Weighted clusters for a compass-type model on the pyrochlore lattice, K = (−1, −1)

Spins 1/2 with Pauli matrices σ = (X, Y, Z) sit on the infinite pyrochlore lattice (corner-sharing tetrahedra). Its 3D cell has four sites (A1 to A3, B), and A2(0,0,−1) is A2 shifted by (0,0,−1) cells. Each cell's twelve bonds form two symmetry classes:
class 1, K₁ = −1: x-bonds A1–A2, A1–A2(0,0,−1), A1–A3, A1–A3(1,0,0), A2–A3, A2–A3(1,0,1) (making sheets)
class 2, K₂ = −1: y-bonds A1–B, A2–B, A3–B; z-bonds A1–B(0,1,0), A2–B(0,1,1), A3–B(−1,1,0) (making a connected net)
H = Σ K σᵞᵢσᵞⱼ counts each bond once. Here γ is the bond's own axis. Bound the ground-state energy per site, e.

Bounds are rounded outwards (lower ones down, upper ones up), and a tiny safety margin can shift even round values. Gaps and percentages come from the printed numbers.

Let k₁, k₂ be the means of ⟨σᵞσᵞ⟩ over each class. Then e = −1.5 k₁ − 1.5 k₂. A symmetry that permutes the bonds' axes permutes X, Y and Z with them, by a rotation that includes time reversal if the permutation is odd. A site's half of its bonds splits by axis into anticommuting sums, with norms (2, 0.5, 0.5) at A1 and (1.5, 1.5) at B. Their squares add, so e ≥ −(3/4)√(2² + 0.5² + 0.5²) − (1/4)√(1.5² + 1.5²) ≥ −2.1214.

Any state bounds e from above. These repeat a unit along the given cell vectors, perhaps with commuting or disjoint gates on top, so that interval arithmetic can evaluate them on the infinite lattice.
optimized unit | repeated by | e ≤
four unentangled spins | (1,0,0) (0,1,0) (0,0,1) | −1.5937
four spins with 12 commuting gates exp(−iθSᶻSᶻ), one a bond, in local axes | (1,0,0) (0,1,0) (0,0,1) | −1.6733
one 16-site cluster | (1,1,1) (1,0,2) (1,−1,−1) | −1.6757
one 16-site cluster joined by three 4-site gates | (1,1,1) (1,0,2) (1,−1,−1) | −1.6808

For Anderson's cluster bound, spread one cell's total couplings, −6 for k₁ and −6 for k₂, over the matching terms in a cluster, to make an operator W. Averaged over its symmetry copies, ⟨W⟩ = 4e in the ground state, so e ≥ λ/4 for its lowest eigenvalue λ. The weights can be tuned, and other terms added with weights that cancel over equivalent places, since neither changes that average. These are six of 50 clusters tried with tuned weights, each the best trade-off of bound and simplicity in its size range, except III, picked as a weaker contrast:
I, a tetrahedron with one of its twelve neighbours: A1, A2, A3, B, B(0,1,1)
II, A1 with its six neighbours: A1, B, B(0,1,0), A2, A3, A2(0,0,−1), A3(1,0,0)
III, B with its six neighbours: B, A1, A2, A3, A1(0,−1,0), A2(0,−1,−1), A3(1,−1,0)
IV, a triangle with six of its ten neighbours: A1, A3, B, A2(0,0,−1), A2(−1,0,−1), A1(−1,0,0), A3(1,0,0), B(0,1,0), B(−1,1,0)
V, a triangle with seven of its ten neighbours and one further site: A1, A3, B, A2, A2(0,0,−1), A2(−1,0,−1), A1(−1,0,0), A3(1,0,0), B(0,1,0), B(−1,1,0), B(0,1,1)
VI, a tetrahedron with nine of its twelve neighbours: A1, A2, A3, B, B(0,1,0), B(−1,1,0), B(0,1,1), A1(−1,0,0), A1(0,0,1), A2(0,0,−1), A3(1,0,0), A2(−1,0,−1), A3(1,0,1)

The table has certified lower bounds on e, with the number of free weights in brackets. The gap is from a row's best bound to the best trial state's energy, relative to that energy's magnitude, 1.6808.
cluster | sites | bonds by class | equal weights | tuned weights | added pair terms | added four-site terms | gap | seconds
I | 5 | 3+4 | −1.8647 | −1.7440 (3) | −1.7440 (10) | −1.7440 (16) | 3.8% | 0.1
II | 7 | 6+6 | −1.8529 | −1.7274 (2) | −1.7243 (6) | −1.7196 (12) | 2.3% | 0.3
III | 7 | 6+6 | −1.8921 | none free | none free | none free | 13% | <0.1
IV | 9 | 7+8 | −1.8055 | −1.7069 (6) | −1.7055 (29) | not run | 1.5% | 0.9
V | 11 | 9+10 | −1.7816 | −1.6970 (9) | −1.6963 (62) | not run | 0.92% | 11
VI | 13 | 12+12 | −1.7943 | −1.6961 (4) | −1.6954 (20) | not run | 0.87% | 49
On VI, tuned weights close 87% of the gap from −1.7943 and added pair terms 0.62%. The 5 sites of I beat the 7 of III by 0.1481.

Number the sites of V from 1 to 11. Each row's terms share its weight evenly.
for | terms | equal weight | mean in a ground state of that W | tuned weight
k₁ | 1–2 | −2/3 | 0.829 | −1.88
k₁ | 1–4, 2–4 | −4/3 | 0.744 | −2.7
k₁ | 1–5, 2–6 | −4/3 | 0.801 | −1.15
k₁ | 1–8, 2–7 | −4/3 | 0.801 | −1.15
k₁ | 5–8, 6–7 | −4/3 | 0.779 | 0.88
k₂ | 1–3, 2–3 | −1.2 | 0.283 | −2.29
k₂ | 1–9, 2–10 | −1.2 | 0.283 | −2.29
k₂ | 3–4 | −0.6 | 0.426 | −0.67
k₂ | 4–11 | −0.6 | 0.426 | −0.69
k₂ | 5–9, 6–10 | −1.2 | 0.507 | −0.03
k₂ | 7–10, 8–9 | −1.2 | 0.507 | −0.03
Equal weights let k₂ be 0.283 on 1–9 but 0.507 on the equivalent 5–9. Tuning gives these two terms the weights −1.1 and −0.015, and both means become 0.277 in a mixture of the tuned W's lowest states. With these rounded weights, interval Cholesky factorization proves W ≥ −6.7878, so e ≥ −1.6970.

The best lower bound is the table's entry for VI with added pair terms, whose certificate isn't printed. So −1.6954 ≤ e ≤ −1.6808, which is 0.0871 to 0.1017 below the unentangled state's −1.5937. Diagonalizing 16 sites with periods (1,1,1) (1,−1,1) (1,−1,−1) gives an uncertified −1.6833.
uncertified mean | optimum of cluster VI | best trial state | difference × coefficient in e
k₁ | 0.8575 | 0.8880 | −0.0458
k₂ | 0.2728 | 0.2325 | 0.0605
The last column adds up to 0.0147, which differs from cluster VI's gap of 0.0146 owing to rounding.

Retuning cluster V, without added terms, at other values of K₂ gives these bounds, beside its uncertified means:
K₂ | e ≥ | k₁ | k₂
−1.75 | −2.1549 | 0.52 | 0.53
−1.5 | −1.9710 | 0.64 | 0.45
−1.25 | −1.8173 | 0.75 | 0.37
−0.75 | −1.6082 | 0.92 | 0.20
−0.5 | −1.5474 | 0.97 | 0.13
0 | −1.5001 | 1.00 | 0.00
Used as a trial state at another K₂, the original ground state has energy e + (1.5 k₂)(K₂ + 1), which can't be below that row's bound. Since e ≤ −1.6808, K₂ = −0.75 gives k₂ ≥ (−1.6082 + 1.6808)/0.375 ≥ 0.193 and K₂ = −1.25 gives k₂ ≤ (−1.8173 + 1.6808)/(−0.375) ≤ 0.364.